The Neumann gap of a polyomino of 17 squares

· · · A · · · ·
· · B C D E F G
· · · · H · · ·
· · · I J · · ·
· K L M N · · ·
O P · Q · · · ·

With ∂ψ/∂n = 0 on the boundary of these 17 unit squares, the continuum −∇² has λ₁ = 0. Bound λ₂. Where is its eigenfunction steepest?

Bounds are rounded outwards (lower ones down, upper ones up). Widths come from the printed bounds.

Let m be the mean of ψ on a square. Over adjacent pairs, Σ(m − m′)² ≤ ∫|∇ψ|², and the variance within the squares is at most ∫|∇ψ|²/π². Adding the variances between and within them gives 1/λ₂ ≤ 1/a + 1/π², where a is the gap of the squares' graph Laplacian.

Dropping MN leaves a tree. Join every pair of squares by its path. By Cauchy–Schwarz, 17/a is at most the largest total length of the paths through one link.

link | smaller side | sizes | each side's summed distances to it | total length
HJ | ABCDEFGH | 8, 9 | 18, 25 | 8×9 + 9×18 + 8×25 = 434
IJ | IKLMOPQ | 7, 10 | 17, 27 | 7×10 + 10×17 + 7×27 = 429
DH | ABCDEFG | 7, 10 | 11, 34 | 7×10 + 10×11 + 7×34 = 418
IM | KLMOPQ | 6, 11 | 11, 37 | 6×11 + 11×11 + 6×37 = 409
LM | KLOP | 4, 13 | 6, 49 | 4×13 + 13×6 + 4×49 = 326
KL | KOP | 3, 14 | 3, 62 | 3×14 + 14×3 + 3×62 = 270
DE | EFG | 3, 14 | 3, 49 | 3×14 + 14×3 + 3×49 = 231
CD | ABC | 3, 14 | 2, 50 | 3×14 + 14×2 + 3×50 = 220
KP | OP | 2, 15 | 1, 76 | 2×15 + 15×1 + 2×76 = 197
EF | FG | 2, 15 | 1, 63 | 2×15 + 15×1 + 2×63 = 171
OP | O | 1, 16 | 0, 91 | 16 + 91 = 107
FG | G | 1, 16 | 0, 78 | 16 + 78 = 94
AC | A | 1, 16 | 0, 65 | 16 + 65 = 81
BC | B | 1, 16 | 0, 65 | 16 + 65 = 81
MQ | Q | 1, 16 | 0, 58 | 16 + 58 = 74
JN | N | 1, 16 | 0, 50 | 16 + 50 = 66

So a ≥ 17/434 and λ₂ ≥ 0.0390. The full Laplacian has the diagonal (1, 1, 3, 3, 2, 2, 1, 2, 2, 3, 2, 2, 4, 2, 1, 2, 1). With 0.065 taken off it, the pivots are 0.935, 0.935, 0.796, 1.68, 1.34, 1.19, 0.093, −0.591, 1.94, 4.11, 1.94, 1.42, 2.65, 1.21, 0.935, 0.090, 0.0013. Only H's is negative, so a > 0.065 and λ₂ ≥ 0.0645. From above, try a bilinear ψ with these corner values:

  ·   ·   · −14 −14   ·   ·   ·   ·
  ·   · −14 −14 −13 −13 −15 −18 −19
  ·   · −14 −14 −10 −10 −16 −18 −19
  ·   ·   ·   6   1  −1   ·   ·   ·
  ·  18  16  10   6   5   ·   ·   ·
 21  20  17  11   9   7   ·   ·   ·
 21  20  20  10  11   ·   ·   ·   ·

Summed from A to Q, ∫|∇ψ|² = (4 + 0 + 60 + 54 + 118 + 40 + 6 + 610 + 244 + 196 + 52 + 222 + 82 + 52 + 6 + 36 + 12)/6 = 299, ∫ψ² = (6808 + 7056 + 5880 + 4788 + 6616 + 10120 + 12324 + 1204 + 1312 + 370 + 11368 + 6672 + 2956 + 1666 + 15132 + 13356 + 3786)/36 = 18569/6 and ∫ψ = −1/4. Without its mean, ψ gives λ₂ ≤ 0.0967. On triangles of diameter h, Crouzeix–Raviart elements with Liu's correction, and conforming linear ones, give these lower and upper bounds:

h | edges | lower | upper | width/upper | time
1 | 119 | 0.0737 | 0.0965 | 24% | 8 ms
1/2 | 442 | 0.0789 | 0.0880 | 10% | 10 ms
1/4 | 1700 | 0.0813 | 0.0849 | 4.2% | 30 ms
1/8 | 6664 | 0.0823 | 0.0838 | 1.8% | 0.2 s (also bounding λ₃ to λ₆)

As the last mesh also gives λ₃ ≥ 0.248, the level is simple. An accurate trial state spends these percentages of its kinetic energy in each square, uncertified:

 ·  ·  · <1  ·  ·  ·  ·
 ·  · <1  3  7  5  2 <1
 ·  ·  ·  · 30  ·  ·  ·
 ·  ·  ·  9 15  ·  ·  ·
 ·  4 12  7  3  ·  ·  ·
<1  2  ·  1  ·  ·  ·  ·

H, J and L take 57% of it, on 18% of the area.